Choosing N-representability conditions beyond P, Q and G: 8 electrons in 7 orbitals of 1,2,4-triazole with its C3–H7 bond stretched to 1.65 Å

1,2,4-triazole (C₂H₃N₃, SMILES c1nc[nH]n1, with its heavy atoms numbered from the left), with its C3–H7 bond stretched from 1.07 to 1.65 Å. Bond lengths in Å: C1–N2, C3–N4 1.35; N2–C3, C1–N5 1.31. We keep 8 electrons in 7 delocalized RHF/6-31G orbitals, named by their main parts, and freeze the other 28. Filled in the mean field: 1 = σ(C3–H7) + sp(N5), 2 = σ(C3–H7) − sp(N5), 3 = π(N2–C3) + π(C1–N5), 4 = π(N2–C3) − π(C1–N5). Empty: 5 = σ*(C3–H7), 6 = π*(N2–C3–N4) − π*(N2–C1–N5), 7 = π*(N2–C3–N4) + π*(N2–C1–N5).

H = Σ h_pq E_pq + ½ Σ (pq|rs)(E_pq E_rs − δ_qr E_ps), where E_pq = a_p†a_q + b_p†b_q, and a and b annihilate up and down electrons. Our bounds are for this finite model, defined by these rounded integrals, with h_pq = h_qp, (pq|rs) = (qp|rs) = (rs|pq) and all others zero. Repulsion integrals under 15 were replaced by their mean field. All energies are in millihartree.
h11 = −2878, h22 = −2538, h33 = −2614, h44 = −2660, h55 = −1992, h66 = −2350, h77 = −2226, h12 = 276, h15 = −128, h25 = −280, h34 = 169, h36 = 149, h37 = −42, h46 = −152, h47 = 181, h67 = 84
(11|11) = 525, (11|22) = 350, (11|33) = 279, (11|44) = 362, (11|55) = 256, (11|66) = 355, (11|77) = 291, (22|22) = 414, (22|33) = 240, (22|44) = 292, (22|55) = 440, (22|66) = 312, (22|77) = 261, (33|33) = 419, (33|44) = 356, (33|55) = 223, (33|66) = 331, (33|77) = 421, (44|44) = 386, (44|55) = 257, (44|66) = 372, (44|77) = 366, (55|55) = 569, (55|66) = 295, (55|77) = 249, (66|66) = 409, (66|77) = 351, (77|77) = 442
(12|12) = 193, (14|14) = 29, (15|15) = 43, (16|16) = 26, (24|24) = 17, (25|25) = 125, (26|26) = 18, (34|34) = 98, (36|36) = 52, (37|37) = 90, (46|46) = 91, (47|47) = 83, (67|67) = 88
(11|12) = −155, (11|25) = 37, (11|34) = −77, (11|36) = −59, (11|37) = 15, (11|46) = 82, (11|47) = −76, (11|67) = −59, (22|12) = 58, (22|15) = 15, (22|25) = 20, (22|36) = −41, (22|46) = −23, (22|47) = −48, (22|67) = 32, (33|12) = −32, (33|15) = 21, (33|25) = 44, (33|36) = 44, (33|46) = 17, (33|47) = 59, (33|67) = −15, (44|12) = −58, (44|15) = 28, (44|25) = 59, (44|34) = −16, (44|36) = −24, (44|37) = 25, (44|46) = 35, (44|47) = −22, (55|12) = 165, (55|34) = 57, (55|36) = −31, (55|46) = −77, (55|47) = −33, (55|67) = 79, (66|12) = −29, (66|15) = 39, (66|25) = 73, (66|36) = −34, (66|47) = −43, (77|12) = −22, (77|15) = 28, (77|25) = 54, (77|34) = 22, (77|36) = 41, (77|37) = 17, (77|47) = 57
(12|15) = 17, (12|34) = 81, (12|36) = 15, (12|46) = −98, (12|47) = 22, (12|67) = 85, (14|16) = 18, (14|17) = −18, (14|26) = −19, (15|25) = 71, (15|34) = 17, (15|46) = −24, (15|67) = 24, (16|24) = −20, (25|46) = −25, (25|47) = −16, (25|67) = 25, (34|36) = 18, (34|37) = 47, (34|46) = −56, (34|47) = 39, (34|67) = 82, (36|47) = 61, (37|46) = 32, (37|67) = 35, (46|67) = −62

How cheaply can we bound the energy E of the lowest singlet to within 1? The variational 2-RDM (two-electron reduced density matrix) lower bound, or bootstrap, is a semidefinite program. Its unknowns are the one- and two-body moments (expectation values), and it minimizes ⟨H⟩ under conditions that the true state meets. The moments that it finds, the minimizer, need not be those of any state. They can be taken real, and averaged over spin rotations and the changes of orbitals' signs that leave H unchanged. We start with the sum rules ⟨N⟩ = 8, ⟨E_pq N⟩ = 8⟨E_pq⟩ and ⟨S²⟩ = 0, and with ⟨O†O⟩ ≥ 0 for every O that removes two electrons (the P condition), adds two (Q) or moves one (G). At each step we try further conditions, going on to larger ones, up to a limit, if none gains much. We shortlist them by their results, and from that list keep the cheapest that meets the target, or else the cheapest that gains at least three quarters as much as the best.

For orbital 1, say, α1 = a1†a1, β1 = b1†b1, α1′ = 1 − α1, n1 = E11, m1 = 2 − n1, S1 is its spin, and z1, s1 and d1 project on zero, single and double occupation. A configuration lists the number of electrons in each orbital. The upper bound comes from a trial state, here the lowest singlet eigenvector, at −12876.48. Its main configurations, with their weights rounded down, are 2222000 90.3%, 2211011 2.2%, 2022200 1.8%, 2220020 1.7%, 1122200 1.1%, 2202002 0.86%. Numbers are computed in floating point unless they are called proved. Proved bounds are rounded outwards. Unproved energies and gains can be off by 1 in their last digit, as we round them so that they add up. Working uses the printed numbers, an expectation value given without working uses the unrounded moments, and a 0 may be a small number rounded.

Step 1. P, Q and G give −12884.52, which leaves a gap of 8.04. We show a few of the moments, rounded, in units of 10⁻⁴. We mostly pick ones that differ a lot from the trial state's, or that a test below depends on.
moment | meaning | trial state | minimizer
d7 | orbital 7 doubly occupied | 158 | 249
m3n7 | holes in orbital 3 times electrons in orbital 7 | 626 | 840
m4n5 | holes in orbital 4 times electrons in σ*(C3–H7) | 92 | 822
m4n7 | holes in orbital 4 times electrons in orbital 7 | 513 | 782
n5n7 | electrons in σ*(C3–H7) times electrons in orbital 7 | 49 | 902
S3·S7 | spin correlation of orbital 3 and orbital 7 | 53 | 66
E43 | an electron from orbital 3 to orbital 4 | −64 | −77
Against the trial state, the minimizer changes the terms of H that move no electrons by +12.5. Among the others, it saves most on moving an electron from orbital 3 to orbital 4 (−5.2), then an electron from orbital 1 to orbital 2 (−4.4), then a pair from orbital 4 to orbital 7 (−3.3).
With K = n5 + n6 + n7 electrons excited, ⟨K(K − 1)⟩/⟨K⟩ would be 1 for double excitations alone. It is 1.11 in the trial state and 2.38 in the minimizer, whose excitations come in larger bunches.

To find the numbered tests, we scan thousands of simple inequalities at the minimizer, and pick a few that it breaks, favouring short ones with a large estimated gain.

(1) An odd number of electrons in orbitals 3, 4 and 7 leaves a net spin. With Y = m3 + m4 − n7 − 1 and T = S3 + S4 + S7, Y + 2Tz is odd, so its square is at least 1, and averaging over rotations gives 3Y² + 4T² ≥ 3.
⟨Y²⟩ = ⟨1 − m3 − m4 + 3 n7 + 2 z3 + 2 z4 + 2 d7 + 2 m3m4 − 2 m3n7 − 2 m4n7⟩ = 10000 − 560 − 821 + 3(615) + 2(189) + 2(295) + 2(249) + 2(421) − 2(840) − 2(782) = 9528
⟨T²⟩ = ⟨¾ s3 + ¾ s4 + ¾ s7 + 2 S3·S4 + 2 S3·S7 + 2 S4·S7⟩ = ¾(182) + ¾(230) + ¾(118) + 2(−111) + 2(66) + 2(−95) = 117.5
⟨3Y² + 4T² − 3⟩ = 3(9528) + 4(117.5) − 30000 = −946, which is impossible. The trial state gives 4.9.

(2) The spin of orbital 3 can couple to orbital 7 only while that holds one electron, and S3·S7 is −¾ in a singlet and ¼ in a triplet. So S3·S7 ≤ ¼ s7.
⟨¼ s7 − S3·S7⟩ = ¼(118) − 66 = −36.5, which is impossible. The trial state gives 7.1.

Erdahl's T1 condition is ⟨O†O + OO†⟩ ≥ 0 for any sum O of products of three annihilators. The three-body terms cancel. T2 is like T1, but for products of a creator followed by two annihilators. Braces limit O to some orbitals. Three sets in braces give the orbitals for each of O's three factors. Doublet or quartet limits O to that spin. We can ask that a few orbitals have a positive reduced density matrix, with only the electron numbers and spins that the other orbitals can complete. Its higher moments are new unknowns, shared with any other condition on those orbitals. A triangle inequality says that the probabilities of an occupation pattern on three spin orbitals and of its opposite have a nonnegative sum.
A condition's cost is its number of Lagrange multipliers: one for an equation or inequality, and r(r + 1)/2 for each spin block with r rows, which makes 3724 for P, Q and G. Its least eigenvalue is that of its matrix at the current minimizer, in the moments' units, with a row for each distinct product of operators. Its gain is the rise in the bound when we add it and solve again. A density matrix has a row for each allowed state. Higher moments are chosen to make the least eigenvalue as large as possible, even where kept conditions share them.
To search for good orbitals for a type of condition, we estimate the gains of many choices, solve with up to three of the most promising, and list the best. Other candidates may just take the orbitals of a numbered test. In all we solve with 16 conditions, and list 9.
condition | cost | least eigenvalue | gain
(1) alone | 1 | – | 0.42
density matrix of {3,7} | 15 | −19 | 0.48
(2) for every choice of orbitals | 42 | – | 0.45
density matrix of {3,4,7} | 105 | −5.2 | 2.11
T1 on {3,4,6,7} | 220 | −76 | 2.83
doublet T2 on {6,7}†{3,7}{3,4,6} | 253 | −77 | 1.30
quartet T2 on {3,4,6,7} | 300 | −67 | 2.92
all triangle inequalities | 728 | −82 | 0.55
T1 on {3,4,5,6,7} | 875 | −114 | 3.29
We keep T1 on {3,4,6,7}, and the gap falls to 5.21.

Step 2.
moment | meaning | trial state | minimizer
d5 | σ*(C3–H7) doubly occupied | 337 | 367
m4n5 | holes in orbital 4 times electrons in σ*(C3–H7) | 92 | 919
n5n7 | electrons in σ*(C3–H7) times electrons in orbital 7 | 49 | 921
S5·S7 | spin correlation of σ*(C3–H7) and orbital 7 | 0 | 46
E43 | an electron from orbital 3 to orbital 4 | −64 | −82
⟨K(K − 1)⟩/⟨K⟩ is 2.32, against 1.11 in the trial state.

(3) W = S4·S5 − 3 S5·S7 vanishes unless σ*(C3–H7) has an unpaired electron. If only orbital 4 has one too, W ≥ −¾, and if only 7 has, W ≥ −¾. If both have, W is −½ in the quartet and ½ ± ½√13 in the doublets. So, rounding down, W ≥ −(11/8) s5.
⟨(11/8) s5 + S4·S5 − 3 S5·S7⟩ = (11/8)(66) + (−38) − 3(46) ≈ −85, which is impossible. The trial state gives 57.

(4) This tests the spins and occupations of orbitals 3, 5 and 7 with the T2 operators u = b5†a3b7 and v = b5†b3a7, writing (u,v) for ⟨u†v + vu†⟩.
(u,u) = ⟨α3β5′β7 + α3′β5β7′⟩ = ⟨½ n7 + ¼ m3n5 − ¼ m3n7 − ¼ n5n7 + ⅓ S3·S5 − ⅓ S3·S7 − ⅓ S5·S7⟩ = ½(608) + ¼(298) − ¼(701) − ¼(921) + ⅓(33) − ⅓(52) − ⅓(46) ≈ −49, which is already impossible
(v,v) = ⟨β3β5′α7 + β3′β5α7′⟩ = ⟨½ n7 + ¼ m3n5 − ¼ m3n7 − ¼ n5n7 − ⅓ S3·S5 − ⅓ S3·S7 + ⅓ S5·S7⟩ = ½(608) + ¼(298) − ¼(701) − ¼(921) − ⅓(33) − ⅓(52) + ⅓(46) = −40, which is already impossible
(u,v) = ⟨−a3†b7†b3a7⟩ = ⟨⅔ S3·S7⟩ = ⅔(52) ≈ 35
For O = u − v, (O,O) = −49 + (−40) − 2(35) = −159, which is impossible. The trial state gives 131. Mixing in 159/290 ≈ 55% of the trial state would repair it, so alone it can close at most that much of the gap.

Occupation probabilities are only the diagonal of a density matrix: each pattern of up and down electrons on the orbitals gets a nonnegative probability.
We solve with 18 conditions, and list 10.
condition | cost | least eigenvalue | gain
(4) alone | 1 | – | 0.17
T2 on {5}†{3}{7} | 4 | −81 | 0.17
occupation probabilities of {3,5,7} | 36 | −3.0 | 0.07
doublet T2 on {5}†{3,4}{6,7} | 36 | −106 | 0.35
density matrix of {4,5,7} | 105 | −3.6 | 0.06
T1 on {1,2,5,7} | 220 | −125 | 0.43
quartet T2 on {1,2,4,5} | 300 | −74 | 0.84
density matrices of {1,2,5}, {2,5,7} and {3,5,7} | 315 | −10 | 1.12
T1 on {4,7}{1,2,5}{3,4,6} | 681 | −115 | 0.70
T1 on {3,4,5,6,7} | 875 | −123 | 0.46
The last addition has cut the gain of T1 on {3,4,5,6,7} from 3.29 to 0.46. We keep quartet T2 on {1,2,4,5}, and the gap falls to 4.37.

Step 3.
moment | meaning | trial state | minimizer
m1n5 | holes in orbital 1 times electrons in σ*(C3–H7) | 342 | 406
m2n5 | holes in orbital 2 times electrons in σ*(C3–H7) | 1048 | 1150
m2n7 | holes in orbital 2 times electrons in orbital 7 | 39 | 712
n5n7 | electrons in σ*(C3–H7) times electrons in orbital 7 | 49 | 869
E43 | an electron from orbital 3 to orbital 4 | −64 | −84
⟨K(K − 1)⟩/⟨K⟩ is 2.20, against 1.11 in the trial state.

(5) An odd number of electrons in orbitals 1, 2 and 5 leaves a net spin. With Y = m1 + m2 − n5 − 1 and T = S1 + S2 + S5, Y + 2Tz is odd, so 3Y² + 4T² ≥ 3.
⟨Y²⟩ = ⟨1 − m1 − m2 + 3 n5 + 2 z1 + 2 z2 + 2 d5 + 2 m1m2 − 2 m1n5 − 2 m2n5⟩ = 10000 − 232 − 601 + 3(776) + 2(40) + 2(221) + 2(354) + 2(170) − 2(406) − 2(1150) = 9953
⟨T²⟩ = ⟨¾ s1 + ¾ s2 + ¾ s5 + 2 S1·S2 + 2 S1·S5 + 2 S2·S5⟩ = ¾(153) + ¾(159) + ¾(68) + 2(−93) + 2(−21) + 2(−25) = 7
⟨3Y² + 4T² − 3⟩ = 3(9953) + 4(7) − 30000 = −113, which is impossible. The trial state gives 2.3.

T2′ extends T2 by letting each of its two squares add its own single annihilators, on any of the same orbitals, to O.
We solve with 29 conditions, and list 12. From a long list like this one we also drop some at random, but never the best of all.
condition | cost | least eigenvalue | gain
(5) for every choice of orbitals | 35 | – | 0.04
density matrix of {1,2,5} | 105 | −0.30 | 0.08
density matrices of {2,5,7}, {3,5,7} and {5,6,7} | 315 | −9.8 | 0.29
doublet T2 on {4,6,7}†{1,2,5}{1,2,5} | 378 | −164 | 0.78
all triangle inequalities | 728 | −12 | 0.04
T1 on {1,2,4,5,6} | 875 | −76 | 0.88
density matrix of {1,2,4,5} | 902 | −3.8 | 0.80
doublet T2 on {4,5,6,7}†{2,5}{1,2,4,5} | 1176 | −147 | 0.74
T2′ on {5,6,7}†{3,4,5}{3,4,7} | 1549 | −116 | 0.47
T1 on {5,6,7}{1,2,5,6}{1,2,4,6,7} | 1901 | −179 | 1.11
T1 on {1,2,4,5,6,7} | 2695 | −183 | 1.39
T2′ on {3,4,5,6,7}†{2,4,5}{5,6,7} | 5573 | −122 | 0.56
We keep T1 on {5,6,7}{1,2,5,6}{1,2,4,6,7}, and the gap falls to 3.26.

Step 4.
moment | meaning | trial state | minimizer
m2n7 | holes in orbital 2 times electrons in orbital 7 | 39 | 318
m4n5 | holes in orbital 4 times electrons in σ*(C3–H7) | 92 | 344
n5n7 | electrons in σ*(C3–H7) times electrons in orbital 7 | 49 | 397
E43 | an electron from orbital 3 to orbital 4 | −64 | −78
E51E64 | electrons from orbital 1 to σ*(C3–H7) and from orbital 4 to orbital 6 | 736 | 1038
Against the trial state, the minimizer changes the terms of H that move no electrons by +6.2. Among the others, it saves most on moving an electron from orbital 3 to orbital 4 (−3.1), then two electrons from orbitals 1 and 4 to σ*(C3–H7) and orbital 6 (−1.4), then a pair from orbital 3 to orbital 7 (−1.3).
⟨K(K − 1)⟩/⟨K⟩ is 1.63, against 1.11 in the trial state.

Three-positivity is ⟨O†O⟩ ≥ 0 for every O with terms of degree one and three, with the three-body moments as new unknowns.
We solve with 12 conditions, and list 6.
condition | cost | least eigenvalue | gain
occupation probabilities of {3,4,6} | 36 | 0.36 | 0.00
all triangle inequalities | 728 | 0.08 | 0.00
three-positivity on {3,4,7} | 1094 | −5.4 | 0.15
density matrices of {1,2,5,6} and {3,4,6,7} | 1804 | −0.45 | 0.98
T1 on {1,2,4,5,6,7} | 2695 | −29 | 0.28
quartet T2 on {1,2,4,5,6,7} | 4095 | −29 | 0.40
We keep the density matrices of {1,2,5,6} and {3,4,6,7}, and the gap falls to 2.28.

Step 5.
moment | meaning | trial state | minimizer
m2n7 | holes in orbital 2 times electrons in orbital 7 | 39 | 307
m4n5 | holes in orbital 4 times electrons in σ*(C3–H7) | 92 | 339
n5n7 | electrons in σ*(C3–H7) times electrons in orbital 7 | 49 | 386
E43 | an electron from orbital 3 to orbital 4 | −64 | −70
E12E76 | electrons from orbital 2 to orbital 1 and from orbital 6 to orbital 7 | −15 | −80
⟨K(K − 1)⟩/⟨K⟩ is 1.49, against 1.11 in the trial state.

We solve with 15 conditions, and list 9.
condition | cost | least eigenvalue | gain
density matrix of {3,4,5,7} | 902 | −0.93 | 0.31
three-positivity on {1,2,3} | 1094 | 0.27 | 0.00
T1 on {1,2,3,4,6,7} | 2695 | −8.4 | 0.16
doublet T2 on {3,4,5,6,7}†{3,4,7}{2,3,4,6,7} | 5565 | −11 | 0.23
all of T1 | 6958 | −33 | 0.59
T2′ on {2,3,4,6,7}†{4,6,7}{1,3,5,6,7} | 12270 | −23 | 0.41
three-positivity on {1,2,4,5,6} | 21330 | −51 | 0.38
T2 on {1,2,3,4,5,6}†{1,2,4,5,6,7}{1,2,4,5,6,7} | 27531 | −76 | 0.58
T2′ on {1,2,3,5,6,7}†{2,3,4,6,7}{1,3,4,5,6,7} | 46041 | −87 | 1.49
We keep T2′ on {1,2,3,5,6,7}†{2,3,4,6,7}{1,3,4,5,6,7}, and the gap falls to 0.79.

These five additions cost 50266, and meet the target. Leaving out each addition in turn would lose 0.00, 0.00, 0.00, 0.17 and 1.49. So T1 on {5,6,7}{1,2,5,6}{1,2,4,6,7}, the costliest that the target can spare, could now be dropped, which would save 1901 and leave a gap of 0.79. For comparison, P, Q and G would leave 2.19 with all of T1 at a cost of 6958, or 0.25 with all of T2′ at a cost of 74781.

For the conditions that we kept, the Lagrange multipliers write H as a constant plus terms with nonnegative expectation values (a sum-of-squares certificate, too long to print). Rounding them and the trial state, checking in exact arithmetic and rounding the result outwards proves −12877.27 ≤ E ≤ −12876.47.
Evaluating the certificate in the trial state shows where the remaining gap is, rounded so as to add up: 0.01 in P, 0.09 in Q, 0.27 in G, 0.06 in the density matrices of {1,2,5,6} and {3,4,6,7} and 0.36 in T2′ on {1,2,3,5,6,7}†{2,3,4,6,7}{1,3,4,5,6,7}. The other conditions have under 0.01 each.